Conserved strings in an Ising model with transverse fields on some sites on a graph of five sites and six bonds

Each site has a spin ½ with Pauli matrices X, Y, Z, and a string is a product of these. Find the lowest eigenvalue E₀, and the next, of
  (a) H = 2Z₁Z₂ + 2Z₁Z₃ + 2Z₂Z₃ + 2Z₂Z₄ + 2Z₃Z₄ + 4Z₃Z₅ − X₂
  (b) H = −3Z₁Z₂ − 2Z₁Z₃ − 2Z₂Z₃ − 4Z₂Z₄ − 2Z₃Z₄ − 2Z₃Z₅ − 2X₁ − 3X₅
  (c) H = Z₁Z₂ + Z₁Z₃ + Z₂Z₃ + Z₂Z₄ + Z₃Z₄ + Z₃Z₅ − X₂ − 3X₅
  (d) H = 3Z₁Z₂ + Z₁Z₃ + 3Z₂Z₃ + 3Z₂Z₄ + Z₃Z₄ + Z₃Z₅ − 2X₁ − 2X₄

Lower bounds are rounded down. Percentages come from the rounded numbers as printed.

(a) A sum Σ aP of mutually anticommuting strings squares to Σ a², so it is at least −√(Σ a²). Splitting the terms into such groups,
  −X₂ + 2Z₁Z₂ ≥ −√(1 + 4) = −√5
  2Z₁Z₃ + 2Z₂Z₃ + 2Z₂Z₄ + 2Z₃Z₄ + 4Z₃Z₅ ≥ −12 (term by term)
and E₀ ≥ −12 − √5 ≥ −14.2361.

The independent strings q₁ = Z₁Z₃, q₂ = Z₁Z₄ and q₃ = Z₃Z₅ commute with each other and with every term, so each can be set to ±1. Since Z₂Z₃ = q₁·Z₁Z₂, Z₂Z₄ = q₂·Z₁Z₂, Z₁Z₃ = q₁, Z₃Z₄ = q₁q₂, Z₃Z₅ = q₃,
  H = 2q₁ + 2q₁q₂ + 4q₃ + (2 + 2q₁ + 2q₂)Z₁Z₂ − X₂.
Here Z₁Z₂ and X₂ anticommute. In a sector their sum is traceless, and gives a square root with either sign.

Each row is a sector. Its lowest level is the constant, if any, minus the length of each vector of coefficients.
q₁ q₂ q₃ | constant | coefficients of Z₁Z₂, X₂ | lowest level
+ + + | 8 | (6, −1) | 8 − √37 ≈ 1.917
+ + − | 0 | (6, −1) | −√37 ≈ −6.083
+ − + | 4 | (2, −1) | 4 − √5 ≈ 1.764
+ − − | −4 | (2, −1) | −4 − √5 ≈ −6.236
− + + | 0 | (2, −1) | −√5 ≈ −2.236
− + − | −8 | (2, −1) | −8 − √5 ≈ −10.236
− − + | 4 | (−2, −1) | 4 − √5 ≈ 1.764
− − − | −4 | (−2, −1) | −4 − √5 ≈ −6.236

Each choice of the q's and of the roots' signs holds two states. So E₀ = −8 − √5 ≈ −10.2361, with two states. The next level is −4 − √5, and the gap is 4. The first bound was 39% too low.

(b) Grouping the terms,
  −2X₁ − 3Z₁Z₂ ≥ −√(4 + 9) = −√13
  −3X₅ − 2Z₃Z₅ ≥ −√(9 + 4) = −√13
  −2Z₁Z₃ − 2Z₂Z₃ − 4Z₂Z₄ − 2Z₃Z₄ ≥ −10 (term by term)
and E₀ ≥ −10 − 2√13 ≥ −17.2112.

The independent strings q₁ = Z₂Z₃ and q₂ = Z₂Z₄ commute with each other and with every term, so each can be set to ±1. Since Z₁Z₃ = q₁·Z₁Z₂, Z₂Z₃ = q₁, Z₂Z₄ = q₂, Z₃Z₄ = q₁q₂,
  H = −2q₁ − 4q₂ − 2q₁q₂ + (−3 − 2q₁)Z₁Z₂ − 2X₁ − 2Z₃Z₅ − 3X₅.
Here Z₁Z₂ and X₁ anticommute, and Z₃Z₅ and X₅ anticommute, while the two groups commute. In a sector both groups and their product are traceless, so each gives a square root with either sign.

q₁ q₂ | constant | coefficients of Z₁Z₂, X₁ | coefficients of Z₃Z₅, X₅ | lowest level
+ + | −8 | (−5, −2) | (−2, −3) | −8 − √13 − √29 ≈ −16.991
+ − | 4 | (−5, −2) | (−2, −3) | 4 − √13 − √29 ≈ −4.991
− + | 0 | (−1, −2) | (−2, −3) | −√5 − √13 ≈ −5.842
− − | 4 | (−1, −2) | (−2, −3) | 4 − √5 − √13 ≈ −1.842

Each choice of the q's and of the roots' signs holds two states. So E₀ = −8 − √13 − √29 ≈ −16.9907, with two states. The next level is −8 + √13 − √29, from a positive root in the row (+ +), and the gap is 2√13 ≈ 7.2111. The first bound was 1.3% too low.

(c) Grouping the terms,
  −X₂ + Z₁Z₂ ≥ −√(1 + 1) = −√2
  −3X₅ + Z₃Z₅ ≥ −√(9 + 1) = −√10
  Z₁Z₃ + Z₂Z₃ + Z₂Z₄ + Z₃Z₄ ≥ −4 (term by term)
and E₀ ≥ −4 − √2 − √10 ≥ −8.5765.

The independent strings q₁ = Z₁Z₃ and q₂ = Z₁Z₄ commute with each other and with every term, so each can be set to ±1. Since Z₂Z₃ = q₁·Z₁Z₂, Z₂Z₄ = q₂·Z₁Z₂, Z₁Z₃ = q₁, Z₃Z₄ = q₁q₂,
  H = q₁ + q₁q₂ + (1 + q₁ + q₂)Z₁Z₂ − X₂ + Z₃Z₅ − 3X₅.
Here Z₁Z₂ and X₂ anticommute, and Z₃Z₅ and X₅ anticommute, while the two groups commute. In a sector both groups and their product are traceless, so each gives a square root with either sign.

q₁ q₂ | constant | coefficients of Z₁Z₂, X₂ | coefficients of Z₃Z₅, X₅ | lowest level
+ + | 2 | (3, −1) | (1, −3) | 2 − 2√10 ≈ −4.325
+ − | 0 | (1, −1) | (1, −3) | −√2 − √10 ≈ −4.576
− + | −2 | (1, −1) | (1, −3) | −2 − √2 − √10 ≈ −6.576
− − | 0 | (−1, −1) | (1, −3) | −√2 − √10 ≈ −4.576

Each choice of the q's and of the roots' signs holds two states. So E₀ = −2 − √2 − √10 ≈ −6.5765, with two states. The next level is −√2 − √10, and the gap is 2. The first bound was 30% too low.

(d) Grouping the terms,
  −2X₁ + 3Z₁Z₂ ≥ −√(4 + 9) = −√13
  −2X₄ + 3Z₂Z₄ ≥ −√(4 + 9) = −√13
  Z₁Z₃ + 3Z₂Z₃ + Z₃Z₄ + Z₃Z₅ ≥ −6 (term by term)
and E₀ ≥ −6 − 2√13 ≥ −13.2112.

The independent strings q₁ = Z₂Z₃ and q₂ = Z₃Z₅ commute with each other and with every term, so each can be set to ±1. Since Z₁Z₃ = q₁·Z₁Z₂, Z₃Z₄ = q₁·Z₂Z₄, Z₂Z₃ = q₁, Z₃Z₅ = q₂,
  H = 3q₁ + q₂ + (3 + q₁)Z₁Z₂ − 2X₁ + (3 + q₁)Z₂Z₄ − 2X₄.
Here Z₁Z₂ and X₁ anticommute, and Z₂Z₄ and X₄ anticommute, while the two groups commute. In a sector both groups and their product are traceless, so each gives a square root with either sign.

q₁ q₂ | constant | coefficients of Z₁Z₂, X₁ | coefficients of Z₂Z₄, X₄ | lowest level
+ + | 4 | (4, −2) | (4, −2) | 4 − 4√5 ≈ −4.944
+ − | 2 | (4, −2) | (4, −2) | 2 − 4√5 ≈ −6.944
− + | −2 | (2, −2) | (2, −2) | −2 − 4√2 ≈ −7.657
− − | −4 | (2, −2) | (2, −2) | −4 − 4√2 ≈ −9.657

Each choice of the q's and of the roots' signs holds two states. So E₀ = −4 − 4√2 ≈ −9.6569, with two states. The next level is −2 − 4√2, and the gap is 2. The first bound was 37% too low.